The hyperfine ground state of a donor with 55 nuclei

A spin 1/2, S₁, has H = Σ A S₁·I (model values, MHz) with 1 × ²⁰⁹Bi (I = 9/2, A = 24), 6 × ²⁹Si (I = 1/2, A = 20), 6 × ²⁹Si (I = 1/2, A = 15), 6 × ²⁹Si (I = 1/2, A = 10), 12 × ²⁹Si (I = 1/2, A = 4) and 24 × ²⁹Si (I = 1/2, A = 3). Bound the lowest energy E₀.

Bounds are rounded outwards (lower ones down, upper ones up), term by term in the sums for δ. Errors come from the printed bounds.

E₀ is at least the sum of the minima of H's parts, and for spins a ≤ b a dot product lies between −a(b+1) and ab. Nucleus by nucleus, E₀ ≥ −24×(1/2)×(9/2 + 1) − 6×20×(1/2)×(1/2 + 1) − 6×15×(1/2)×(1/2 + 1) − 6×10×(1/2)×(1/2 + 1) − 12×4×(1/2)×(1/2 + 1) − 24×3×(1/2)×(1/2 + 1) = −358.5.

Call the groups' total spins S₂ to S₇. A star of bonds has no sign problem, so by Perron–Frobenius the ground state has each at its largest size, K = 9/2 for S₂, 6×1/2 = 3 for S₃, 6×1/2 = 3 for S₄, 6×1/2 = 3 for S₅, 12×1/2 = 6 for S₆ and 24×1/2 = 12 for S₇. Lieb–Mattis gives its total spin, S = |9/2 + 3 + 3 + 3 + 6 + 12 − 1/2| = 31. The collinear state gives E₀ ≤ −(1/2)×(24×9/2 + 20×3 + 15×3 + 10×3 + 4×6 + 3×12) = −151.5, and group by group E₀ ≥ −24×(1/2)×(9/2 + 1) − 20×(1/2)×(3 + 1) − 15×(1/2)×(3 + 1) − 10×(1/2)×(3 + 1) − 4×(1/2)×(6 + 1) − 3×(1/2)×(12 + 1) = −189.5.

Slice the couplings into nested layers, each with one coupling to a sum of spins S(…):
  4 S₁·S₂ ≥ −4×(1/2)×(9/2 + 1) = −11
  5 S₁·S(2,3) ≥ −5×(1/2)×(15/2 + 1) = −21.25
  5 S₁·S(2,3,4) ≥ −5×(1/2)×(21/2 + 1) = −28.75
  6 S₁·S(2,3,4,5) ≥ −6×(1/2)×(27/2 + 1) = −43.5
  S₁·S(2…6) ≥ −1×(1/2)×(39/2 + 1) = −10.25
  3 S₁·S(2…7) ≥ −3×(1/2)×(63/2 + 1) = −48.75
So E₀ ≥ −163.5.

For spin 1/2 and A > 0 the ground state has every group up and the central spin down, mixed with single flip-flops. Its energy is −ΣAK/2 − δ, where the secular equation reads δ = Σ A²K/(2ΣAK + 2δ − A). Here 2ΣAK = 606 and A²K = 24²×9/2 = 2592, 20²×3 = 1200, 15²×3 = 675, 10²×3 = 300, 4²×6 = 96, 3²×12 = 108. The right side falls with δ, so upper and lower bounds alternate, starting from half the largest A:
  δ ≤ 12 gives δ ≥ 2592/606 + 1200/610 + 675/615 + 300/620 + 96/626 + 108/627 ≥ 4.277 + 1.967 + 1.097 + 0.483 + 0.153 + 0.172 = 8.149
  δ ≥ 8.149 gives δ ≤ 2592/598.298 + 1200/602.298 + 675/607.298 + 300/612.298 + 96/618.298 + 108/619.298 ≤ 4.333 + 1.993 + 1.112 + 0.49 + 0.156 + 0.175 = 8.259
  δ ≤ 8.259 gives δ ≥ 2592/598.518 + 1200/602.518 + 675/607.518 + 300/612.518 + 96/618.518 + 108/619.518 ≥ 4.3306 + 1.9916 + 1.111 + 0.4897 + 0.1552 + 0.1743 = 8.2524
  δ ≥ 8.2524 gives δ ≤ 2592/598.5048 + 1200/602.5048 + 675/607.5048 + 300/612.5048 + 96/618.5048 + 108/619.5048 ≤ 4.3308 + 1.9917 + 1.1112 + 0.4898 + 0.1553 + 0.1744 = 8.2532
So E₀ ≥ −(606/4 + 8.2532) = −159.7532, and E₀ ≤ −159.7524.

From above, couple spins of sizes a and b to c (a ⊗ b → c), step by step. In a coupled state Sᵢ acts as gᵢS(X) (projection theorem), with g = 1 at first. Joining X to Y adds the energy G times the product S(X)·S(Y), where G = Σ A gᵢgⱼ over the bonds between them:
  Align S(2,3,4,5) to 27/2: g = 2/9 for spin 3 and 1/3 for spin 9/2.
  Align S(6,7) to 18: g = 1/3 for spin 6 and 2/3 for spin 12.
  S₁ with S(2,3,4,5), 1/2 ⊗ 27/2 → 13: product (182 − 0.75 − 195.75)/2 = −7.25, G = 24×(1/3) + 20×(2/9) + 15×(2/9) + 10×(2/9) = 18, energy −130.5; g scales by (0.75 − 7.25)/182 = −1/28 and 29/28.
  S(1…5) with S(6,7), 13 ⊗ 18 → 31: product (992 − 182 − 342)/2 = 234, G = 4×(−1/28)×(1/3) + 3×(−1/28)×(2/3) = −5/42, energy −195/7.
So E₀ ≤ −130.5 − 195/7 = −2217/14, with S = 31.

Diagonalizing 7 states certifies −159.7530 ≤ E₀ ≤ −159.7529 MHz. Measured from the upper end, and relative to the 8.2529 that it gains below the collinear state, the errors are 2408% for nuclei, 360% for groups, 45% for layers, <0.01% for δ's lower bound on E₀ and 17% for the coupled state. At total Sᶻ = 31, ⟨Sᶻ⟩ ≈ −0.473 for S₁, 4.486 for S₂, 2.994 for S₃, 2.996 for S₄, 2.998 for S₅, 6.000 for S₆ and 11.999 for S₇.